Two bosons in a one-dimensional trap with a point barrier

Two identical bosons A of mass 1 move on a continuous line, each in a harmonic trap with ħ = ω = 1, at whose centre sits a fixed point barrier B. Pairs repel by gδ(x − x′), with g(AA) = 2 and g(AB) = 2. E is the lowest level of even parity.

Bounds are rounded outwards (lower ones down, upper ones up). Gaps come from the printed numbers.

In mass-scaled coordinates this is a plane oscillator, where a pair of reduced mass μ makes a δ line of strength γ = g√μ: 2√(1/2) = 1.4142 for AA and 2√1 = 2.0000 for AB. Each ordering fills a wedge of angle φ, with cos²φ = (1/2) × 1/1² = 1/2 (45.00°) for AAB and φ = 90° for ABA. Free levels are 1, 3, 3, 5, 5, 5, 7, 7, …, and hard cores on all three pairs give 1 + 180°/90.00° in ABA, so 1 ≤ E ≤ 3.

In the free state with (0, 0) quanta along and across AA, √π V = 1.4142 + 2 × 2.0000 ≈ 5.414, so first order estimates 1 + 5.414/√π = 4.055, beyond even the hard-core value.

Weinstein weakens each line by letting it act on only n Hermite modes. With G their free resolvent, each negative eigenvalue of 1/γ + G(ε) is a level lifted above ε. Take ε = 2.18 and the mode exp(−x²/2), which leaves 1.68 for the motion across. On one line G = Γ(−0.59)/2Γ(−0.09) = 0.1555. Between lines √π G = Σⱼ C(2j, j) 4⁻ʲ cos²ʲφ/(2j + 1 − ε):
AA and AB: −1/1.18 + (1/4)/0.82 + (3/32)/2.82 + (5/128)/4.82 + (35/2048)/6.82 + …, so the whole series gives G = −0.2806
AB and the other AB: −1/1.18, so G = −0.4781.
On AA and the normalized sum of the AB modes (whose coupling to AA gains √2), 1/γ + G = [[0.7071 + 0.1555, −0.3968], [−0.3968, 0.5000 + 0.1555 − 0.4781]], with eigenvalues −0.0042 and 1.04. Of one free level under 2.18, none can stay, so E ≥ 2.18. At 2.23, [[0.907, −0.353], [−0.353, 0.241]] lifts zero of one, too few.

Rayleigh–Ritz with polynomials in each wedge's polar coordinates gives upper bounds. Gaps are relative to the shift from 1, about 1.43.
n | trial functions | lower | upper | gap | time
1 | 6 | 2.18 | 2.49 | 22% | 40 ms
2 | 15 | 2.406 | 2.434 | 2.0% | 50 ms
4 | 45 | 2.4272 | 2.4321 | 0.34% | 60 ms
8 | 91 | 2.4308 | 2.4321 | 0.091% | 80 ms
16 | 191 | 2.43170 | 2.43208 | 0.027% | 0.18 s
32 | 305 | 2.43195 | 2.43208 | 0.0091% | 0.45 s
So 2.43195 ≤ E ≤ 2.43208. Eight modes give 2.166 without AA (whose trial ⟨V⟩ is 0.103) and 1.487 without AB (whose trial ⟨V⟩ is 0.436).

The same methods enclose the other low levels of this symmetry.
level | free | bounds (lower at n = 8) | all cores hard
second | 3 | [3.53884, 3.53904] | 1 + 180°/45.00° ≈ 5.000 in AAB
third | 3 | [4.3108, 4.3144] | 3 + 180°/90.00° ≈ 5.000 in ABA
fourth | 5 | [5.46397, 5.46442] | 3 + 180°/45.00° ≈ 7.000 in AAB
fifth | 5 | [6.14568, 6.14603] | 5 + 180°/90.00° ≈ 7.000 in ABA
sixth | 5 | [6.2209, 6.2274] | 1 + 540°/90.00° ≈ 7.000 in ABA

Scaling all couplings:
g(AA), g(AB) | lower at n = 16 | upper
0.2, 0.2 | 1.2793836 | 1.2793925
1, 1 | 2.00957 | 2.00982
4, 4 | 2.71790 | 2.71822
20, 20 | 2.94406 | 2.94424